Closed-walk bounds for the Γ-matrix Kitaev model on a four-coordinated hexagonal net, K = (1, 1)

Spins 3/2, each with five anticommuting Hermitian matrices Γ that square to 1, sit on an infinite four-coordinated hexagonal net. Its 3D cell has six sites (A1 to A6), and A5(0,0,1) is A5 shifted by (0,0,1) cells. Each cell's twelve bonds form two symmetry classes:
class 1, K₁ = 1: A1–A2, A1–A5(0,0,1), A2–A5, A3–A4, A3–A6, A4–A6(0,0,1) (making chains)
class 2, K₂ = 1: A1–A4(0,2,0), A1–A4(1,2,0), A2–A3, A2–A3(1,1,0), A5–A6(−1,0,0), A5–A6(−1,1,0) (making chains)
A site uses a different Γ for each of its bonds in H = Σ K ΓᵢΓⱼ. Bound the ground-state energy per site, e, without assuming a flux sector.

Bounds are rounded outwards (lower ones down, upper ones up). Gaps come from the printed bounds.

Kitaev's mapping turns H into free Majorana fermions with conserved bond signs uᵢⱼ = −uⱼᵢ = ±1. For the best signs, e = −⟨|ε|⟩/2, averaged over the eigenvalues ε of Mᵢⱼ = iKuᵢⱼ. Row sums show |ε| ≤ 4. The moments μₙ = ⟨εⁿ⟩ count closed walks, and odd loops cancel against their reverses. Let w₁, w₂, w₃, w₄ be the mean product of iu around these loops, from −1 (π flux) to 1:
w₁: A1–A2–A3–A6–A5(1,0,0)–A2(1,0,0)–A1(1,0,0)–A4(1,2,0), twelve octagons a cell
w₂: A1–A2–A3–A4–A6(0,0,1)–A5(1,0,1)–A1(1,0,0)–A4(1,2,0), six octagons a cell
w₃: A1–A2–A3–A4–A6(0,0,1)–A3(0,0,1)–A2(0,0,1)–A5(0,0,1), six octagons a cell
w₄: A2–A3–A6–A5(1,0,0)–A6(0,1,0)–A5(1,1,0)–A2(1,1,0)–A3(1,1,0), three octagons a cell
With ΣK² = 4 at A1,
  μ₂ = 4
  μ₄ = 28
  μ₆ = 232
  μ₈ = 2092 + 32w₁ + 16w₂ + 16w₃ + 8w₄
  μ₁₀ = 19864 + 960w₁ + 480w₂ + 480w₃ + 240w₄ + 280v
where −1 ≤ v ≤ 1 averages the 84 further loops a cell that 10 steps can trace.

Cauchy–Schwarz gives e ≥ −√μ₂/2 ≥ −1.0000. An even polynomial that touches t = |ε| from above at 1 and 3 uses more:
  171 + 235t² − 23t⁴ + t⁶ − 384t = (t − 1)²(t − 3)²(19 + 8t + t²) ≥ 0.
Averaging gives 384⟨|ε|⟩ ≤ 699 for any flux. So e ≥ −233/256 > −0.9102.

For a trial sector, take u = 1 along each bond as listed, but −1 on A2–A3(1,1,0) and A5–A6(−1,0,0), repeated in every cell. Then w₁ = −1, w₂ = 1, w₃ = −1 and w₄ = −1, and this sector has μ₄ = 28 and μ₆ = 232. Hölder's inequality gives e ≤ −√(μ₂³/μ₄)/2 ≤ −0.7559, and polynomials under |ε| of degree 8, 12 and 32 give −0.8427, −0.8642 and −0.8834. An uncertified band sum is −0.8855.

Any even polynomial above |ε| on [0, 4] bounds e from below once every loop is given its worst flux. A linear program picks one of each degree, and Sturm's theorem checks it. An entry keeps the bound of an earlier polynomial, of the same or a lower degree, where that is higher. The last two columns describe the uncertified optimum, and like the gap they use the loop relations.
degree | loop types | e ≥ | with loop relations | relative gap to −0.8834 | touches at t | w₁, w₂, w₃, w₄
2 | 0 | −1.0000 | −1.0000 | 13% | 2.0 | –
4 | 0 | −0.9533 | −0.9533 | 7.9% | 1.7, 4.0 | –
6 | 0 | −0.9071 | −0.9071 | 2.7% | 1.2, 2.9 | –
8 | 4 | −0.9050 | −0.9029 | 2.2% | 1.1, 2.9, 4.0 | −1, −1, 1, −1
10 | 17 | −0.9020 | −0.8946 | 1.3% | 0.9, 2.3, 3.1 | −0.68, −0.84, 0.52, −0.68
12 | 61 | −0.9020 | −0.8934 | 1.1% | 0.9, 2.2, 3.1, 4.0 | −0.41, −0.30, −0.30, −0.41
14 | 334 | −0.9020 | −0.8930 | 1.1% | 0.9, 2.2, 3.1, 3.6 | −0.33, −0.33, −0.33, −0.33
Loops of types 1 and 2 merge into one of type 3, whose sign is their product. That relation requires −w₁ − w₂ − w₃ ≤ 1. Without the relations, the optimum at degree 8 has w₁ = −1, w₂ = −1 and w₃ = −1, which makes the left side 3.

The best lower bound is the table's entry for degree 14 with loop relations, from a separate polynomial that isn't printed. So −0.8930 ≤ e ≤ −0.8834. The 0.0096 between the bounds is too wide for this energy argument to fix the sign of w₁, w₂ or w₃. Only w₁, w₂ and w₃ were tested in this way.